Pair creation of bosons on a tree of six sites

The a are boson annihilation operators. Enclose the lowest eigenvalue E₀ of
  (a) H = 9a₁†a₁ + 6a₂†a₂ + 9a₃†a₃ + 9a₄†a₄ + 9a₅†a₅ + 9a₆†a₆ + (a₁a₂ + 3a₂a₃ + a₃a₄ + a₃a₅ + a₃a₆ + h.c.)
  (b) H = 6a₁†a₁ + 6a₂†a₂ + 6a₃†a₃ + 6a₄†a₄ + 6a₅†a₅ + 6a₆†a₆ + (a₁a₂ + a₂a₃ + a₃a₄ + a₃a₅ + a₃a₆ + h.c.)
  (c) H = 5a₁†a₁ + 5a₂†a₂ + 5a₃†a₃ + 5a₄†a₄ + 5a₅†a₅ + 5a₆†a₆ + (a₁a₂ + a₂a₃ + a₃a₄ + a₃a₅ + a₃a₆ + h.c.)

Bounds are rounded outwards (lower ones down, upper ones up). Percentages come from the rounded numbers as printed.

(a) Write |A|² for A†A, and share each pair term between the squares of its two sites:
  |16a₁ + a₂†|² = 1 + 256a₁†a₁ + a₂†a₂ + (16a₁a₂ + h.c.)
  |a₁† + 10a₂ + 2a₃†|² = 5 + a₁†a₁ + 100a₂†a₂ + 4a₃†a₃ + (10a₁a₂ + 2a₃†a₁ + 20a₂a₃ + h.c.)
  |4a₂† + 16a₃ + a₄† + a₅† + a₆†|² = 19 + 16a₂†a₂ + 256a₃†a₃ + a₄†a₄ + a₅†a₅ + a₆†a₆ + (64a₂a₃ + 4a₄†a₂ + 4a₅†a₂ + 4a₆†a₂ + 16a₃a₄ + 16a₃a₅ + 16a₃a₆ + a₅†a₄ + a₆†a₄ + a₆†a₅ + h.c.)
  |a₃† + 16a₄|² = 1 + a₃†a₃ + 256a₄†a₄ + (16a₃a₄ + h.c.)
  |a₃† + 16a₅|² = 1 + a₃†a₃ + 256a₅†a₅ + (16a₃a₅ + h.c.)
  |a₃† + 16a₆|² = 1 + a₃†a₃ + 256a₆†a₆ + (16a₃a₆ + h.c.)
Subtracting these from H with weights 1/32, 1/20, 1/32, 1/32, 1/32, 1/32 leaves R, where
  160R = −155 + 152a₁†a₁ + 75a₂†a₂ + 113a₃†a₃ + 155a₄†a₄ + 155a₅†a₅ + 155a₆†a₆ − (16a₃†a₁ + 20a₄†a₂ + 20a₅†a₂ + 20a₆†a₂ + 5a₅†a₄ + 5a₆†a₄ + 5a₆†a₅ + h.c.).
Its quadratic part is diagonally dominant, hence nonnegative, so E₀ ≥ −31/32 ≥ −0.9688.

For an upper bound, take (16 − a₁†a₂† − 3a₂†a₃† − a₃†a₄† − a₃†a₅† − a₃†a₆†)|0⟩. With amplitudes v₀ and vᵢⱼ, pair couplings g and frequencies ω, the energy is 2v₀Σ gᵢⱼvᵢⱼ + Σ (ωᵢ + ωⱼ)vᵢⱼ² over the squared norm. So ⟨H⟩ = [32·(−13) + 15 + 15·9 + 18 + 18 + 18]/269 = −212/269 ≤ −0.7881.

Hence −0.9688 ≤ E₀ ≤ −0.7881, a gap of 23% of the trial energy's depth below the vacuum (at 0). Numerically (uncertified) E₀ ≈ −0.8821, so the upper bound has 52% of the slack.

(b) Take
  |10a₁ + a₂†|² = 1 + 100a₁†a₁ + a₂†a₂ + (10a₁a₂ + h.c.)
  |a₁† + 10a₂ + a₃†|² = 2 + a₁†a₁ + 100a₂†a₂ + a₃†a₃ + (10a₁a₂ + a₃†a₁ + 10a₂a₃ + h.c.)
  |a₂† + 10a₃ + a₄† + a₅† + a₆†|² = 4 + a₂†a₂ + 100a₃†a₃ + a₄†a₄ + a₅†a₅ + a₆†a₆ + (10a₂a₃ + a₄†a₂ + a₅†a₂ + a₆†a₂ + 10a₃a₄ + 10a₃a₅ + 10a₃a₆ + a₅†a₄ + a₆†a₄ + a₆†a₅ + h.c.)
  |a₃† + 10a₄|² = 1 + a₃†a₃ + 100a₄†a₄ + (10a₃a₄ + h.c.)
  |a₃† + 10a₅|² = 1 + a₃†a₃ + 100a₅†a₅ + (10a₃a₅ + h.c.)
  |a₃† + 10a₆|² = 1 + a₃†a₃ + 100a₆†a₆ + (10a₃a₆ + h.c.)
Subtracting these from H with weights 1/20, 1/20, 1/20, 1/20, 1/20, 1/20 leaves R, where
  20R = −10 + 19a₁†a₁ + 18a₂†a₂ + 16a₃†a₃ + 19a₄†a₄ + 19a₅†a₅ + 19a₆†a₆ − (a₃†a₁ + a₄†a₂ + a₅†a₂ + a₆†a₂ + a₅†a₄ + a₆†a₄ + a₆†a₅ + h.c.).
Its quadratic part is diagonally dominant, hence nonnegative, so E₀ ≥ −1/2 = −0.5.

For an upper bound, take (12 − a₁†a₂† − a₂†a₃† − a₃†a₄† − a₃†a₅† − a₃†a₆†)|0⟩. So ⟨H⟩ = [24·(−5) + 12 + 12 + 12 + 12 + 12]/149 = −60/149 ≤ −0.4026.

Hence −0.5 ≤ E₀ ≤ −0.4026, a gap of 24% of the trial energy's depth below the vacuum (at 0). Numerically E₀ ≈ −0.4284, so the lower bound has 74% of the slack.

(c) Take
  |8a₁ + a₂†|² = 1 + 64a₁†a₁ + a₂†a₂ + (8a₁a₂ + h.c.)
  |a₁† + 8a₂ + a₃†|² = 2 + a₁†a₁ + 64a₂†a₂ + a₃†a₃ + (8a₁a₂ + a₃†a₁ + 8a₂a₃ + h.c.)
  |a₂† + 8a₃ + a₄† + a₅† + a₆†|² = 4 + a₂†a₂ + 64a₃†a₃ + a₄†a₄ + a₅†a₅ + a₆†a₆ + (8a₂a₃ + a₄†a₂ + a₅†a₂ + a₆†a₂ + 8a₃a₄ + 8a₃a₅ + 8a₃a₆ + a₅†a₄ + a₆†a₄ + a₆†a₅ + h.c.)
  |a₃† + 8a₄|² = 1 + a₃†a₃ + 64a₄†a₄ + (8a₃a₄ + h.c.)
  |a₃† + 8a₅|² = 1 + a₃†a₃ + 64a₅†a₅ + (8a₃a₅ + h.c.)
  |a₃† + 8a₆|² = 1 + a₃†a₃ + 64a₆†a₆ + (8a₃a₆ + h.c.)
Subtracting these from H with weights 1/16, 1/16, 1/16, 1/16, 1/16, 1/16 leaves R, where
  16R = −10 + 15a₁†a₁ + 14a₂†a₂ + 12a₃†a₃ + 15a₄†a₄ + 15a₅†a₅ + 15a₆†a₆ − (a₃†a₁ + a₄†a₂ + a₅†a₂ + a₆†a₂ + a₅†a₄ + a₆†a₄ + a₆†a₅ + h.c.).
Its quadratic part is diagonally dominant, hence nonnegative, so E₀ ≥ −5/8 = −0.625.

For an upper bound, take (10 − a₁†a₂† − a₂†a₃† − a₃†a₄† − a₃†a₅† − a₃†a₆†)|0⟩. So ⟨H⟩ = [20·(−5) + 10 + 10 + 10 + 10 + 10]/105 = −10/21 ≤ −0.4761.

Hence −0.625 ≤ E₀ ≤ −0.4761, a gap of 31% of the trial energy's depth below the vacuum (at 0). Numerically E₀ ≈ −0.5208, so the lower bound has 70% of the slack.